The one-dimensional soft-Coulomb model of [Li–H–He]²⁺

Four electrons on a continuous line repel by w(r) = 1/√(r² + 1), in atomic units. Fixed nuclei of charges 3, 1 and 2 at x = −2, 0.5 and 2 attract each with v(x) = −3/√((x + 2)² + 1) − 1/√((x − 0.5)² + 1) − 2/√((x − 2)² + 1). E is the lowest triplet. Nuclear repulsion is not included.

Bounds, including those on v and orbital energies, are rounded outwards (lower ones down, upper ones up). Gaps come from the printed numbers.

Cutting the line at ±10 with Neumann conditions can only lower E, and v ≥ −0.634 outside. With one, two, three or four electrons out there, their repulsion dropped and the rest bounded as below, the energy is at least −8.126 − 0.634 = −8.760, −6.005 − 2 × 0.634 = −7.273, −3.299 − 3 × 0.634 = −5.201 or −4 × 0.634 = −2.536. So a lower bound for |x| < 10 holds on the whole line, up to −8.760.

At the nuclei, v(−2) = −3 − 1/√7.25 − 2/√17 = −3.856, v(0.5) = −3/√7.25 − 1 − 2/√3.25 = −3.224 and v(2) = −3/√17 − 1/√3.25 − 2 = −3.282. Inside the cuts, orbitals 1 to 5 have energies of at least −3.299, −2.970, −2.420, −1.917, −1.481. Dropping w gives E ≥ −2 × 3.299 − 2.970 − 2.420 = −11.988.

A preliminary trial state gives E ≤ −9.24. Bazley's inequality w ≥ P[P(w + c)⁻¹P]⁻¹P − c holds for any projection P and shift c > 0. If P keeps the orbital products with energy under the cutoff −9.24 + 6c, all others stay at or above −9.24, and a finite matrix gives the bound. Projected singly, the pairs in the orbitals (1,1,2,3), even or odd under exchange, would trade means for harmonic means:
pair | number | ⟨w⟩ | 1/⟨1/(w + 0.1)⟩ − 0.1
(1,1) even | 1 | 0.708 | 0.629
(1,2) odd | 1.5 | 0.458 − 0.094 ≈ 0.364 | 0.332
(1,2) even | 0.5 | 0.458 + 0.094 ≈ 0.552 | 0.449
(1,3) odd | 1.5 | 0.511 − 0.074 ≈ 0.437 | 0.383
(1,3) even | 0.5 | 0.511 + 0.074 ≈ 0.585 | 0.447
(2,3) odd | 1 | 0.519 − 0.102 ≈ 0.417 | 0.350
First order is about −11.988 + 0.708 + 1.5 × 0.364 + 0.5 × 0.552 + 1.5 × 0.437 + 0.5 × 0.585 + 0.417 ≈ −9.093. The cutoff −8.64 keeps 135 triplets and gives −9.264. The best trial state's main configurations in the first eight orbitals have these uncertified weights.
orbitals | energy | in that matrix's lowest state | in the best trial state
(1,1,2,3) | −2 × 3.299 − 2.970 − 2.420 = −11.988 | 0.8200 | 0.8176
(1,1,2,5) | −2 × 3.299 − 2.970 − 1.481 = −11.049 | 0.0596 | 0.0613
(1,1,2,4) | −2 × 3.299 − 2.970 − 1.917 = −11.485 | 0.0579 | 0.0572
(1,2,3,4) | −3.299 − 2.970 − 2.420 − 1.917 = −10.606 | 0.0164 | 0.0170
(1,1,3,4) | −2 × 3.299 − 2.420 − 1.917 = −10.935 | 0.0142 | 0.0148
(1,2,3,3) | −3.299 − 2.970 − 2 × 2.420 = −11.109 | 0.0101 | 0.0098
(1,2,2,4) | −3.299 − 2 × 2.970 − 1.917 = −11.156 | 0.0096 | 0.0097
all others | – | 0.0122 | 0.0126

Rayleigh–Ritz with walls at ±10 gives upper bounds, and gaps are relative to w's effect, 2.74.
c | cutoff | Neumann states | lower | upper | gap | time
0.1 | −8.64 | 135 | −9.264 | −9.249 | 0.55% | 0.30 s
0.3 | −7.44 | 409 | −9.2556 | −9.2507 | 0.18% | 0.57 s
0.5 | −6.24 | 1005 | −9.2532 | −9.2511 | 0.077% | 1.6 s
So −9.2532 ≤ E ≤ −9.2511. The trial state has ⟨Σw⟩ ≈ 2.58 and largest natural occupations 1.986, 1.005, 0.992, 0.014, with 1.979, 0.966 and 1.055 electrons nearest to x = −2, 0.5 and 2.

Moving the three nuclei gives:
spacings | nuclear repulsion | that plus E
1.5, 0.5 | 2w(0.5) + 3w(1.5) + 6w(2) = 6.1362 | [−4.6258, −4.6228]
2, 1 | 2w(1) + 3w(2) + 6w(3) = 4.6532 | [−5.2556, −5.2504]
2.5, 1.5 | 2w(1.5) + 3w(2.5) + 6w(4) = 3.67879 | [−5.5745, −5.5723]
3, 2 | 2w(2) + 3w(3) + 6w(5) = 3.0198 | [−5.7632, −5.7586]
4, 3 | 2w(3) + 3w(4) + 6w(7) = 2.2086 | [−5.9202, −5.9125]
The total falls at each step outwards.